Is there a gap in a qutrit chain with the moves 02 ↔ 10 and 11 ↔ 21?

Each site of an infinite chain has the states |0⟩, |1⟩, |2⟩, and H = Σhᵢ, where hᵢ acts on 2 consecutive sites as P₁ + P₂, with orthogonal projectors on
P₁: 2|02⟩ − |10⟩
P₂: 2|11⟩ + |21⟩
Bound Δ, the infimum of the positive spectrum over all finite defects and domain walls between zero-energy states.

All bounds are rounded outwards (lower ones down, upper ones up).

The moves conserve the count N(1) + N(2). Up to period 3, the repeating patterns on which no term acts are 0, 2 and 012.

Upper bounds. H maps a finite defect in such patterns only to other shapes and positions of it, and any positive level among these is at least Δ. A search of hundreds of defects for low levels gave these examples:
- …000 1 000… and …000 2 000… form a closed class, which stays in place. On it 5H = [[1,−2], [−2,4]]. Here there is 1 zero mode, and the next level is 1.
- …000 11 222…, …000 21 222… and …000 101 222… form a closed class, which stays in place. On it 5H = [[4,2,0], [2,5,−2], [0,−2,1]]. Here there is 1 zero mode, and the next level is 3/5.
- …000 111 000… belongs to a closed class of 32 shapes, which stays in place. Here there is 1 zero mode, and the next level is at most 0.07113.
- …000 111111 222… reaches more than 1000 shapes. Keeping 3, 10, 40, 200, 1000 of them, always adding the narrowest neighbour (widths up to 6, 6, 7, 8, 9), and minimizing ⟨H²⟩/⟨H⟩, which ignores zero modes, gives Δ ≤ 2.69, 2.21, 0.00768, 0.00629, 0.00627.

On 3 sites, h₁+h₂ splits the strings on which it acts into connected classes:
002 010 (and 2 more with this spectrum): [[4,−2], [−2,1]]/5, eigenvalues 0, 1
011 021 101: [[4,2,0], [2,5,−2], [0,−2,1]]/5, eigenvalues 0, 3/5, 7/5
022 102 110 202 210: [[4,−2,0,0,0], [−2,5,−2,0,0], [0,−2,5,0,2], [0,0,0,4,−2], [0,0,2,−2,2]]/5, characteristic polynomial x(625x⁴ − 2500x³ + 3525x² − 2050x + 404), eigenvalues 0, 0.416, 0.863, 1.14, 1.58
111 121 211 221: [[8,2,2,0], [2,1,0,0], [2,0,5,2], [0,0,2,1]]/5, characteristic polynomial x(x − 1)(5x² − 10x + 1), eigenvalues 0, (5 − 2√5)/5, 1, (5 + 2√5)/5

Lower bounds. Let εₘ be the least nonzero level of m consecutive terms with open ends. Terms more than 1 apart commute, so their products are ≥ 0, and ‖h‖ ≤ 1. Squaring the block and adding its translates, as Knabe did, then gives Δ ≥ (mεₘ − 1)/(m − 1), which no length below makes positive. A semidefinite program also looks for a γ for which H² − γH splits into positive m-term pieces and positive distant products, so Δ ≥ γ.
m | largest matrix | εₘ ≥ | in the class of | unknowns in the program | γ | seconds
2 | 5 | 0.1055 | 111 | 2 | fails (≈ −0.79) | 0.02
3 | 11 | 0.0242 | 1111 | 22 | fails (≈ −0.11) | 0.04
4 | 28 | 0.0123 | 11111 | 178 | fails (≈ −0.044) | 0.1
5 | 73 | 0.00666 | 111111 | 1367 | fails (≈ −0.018) | 2
6 | 193 | 0.00460 | 1111111 | – | not run | 0.2

So Δ ≤ 0.00627, and none of these lower bounds is positive.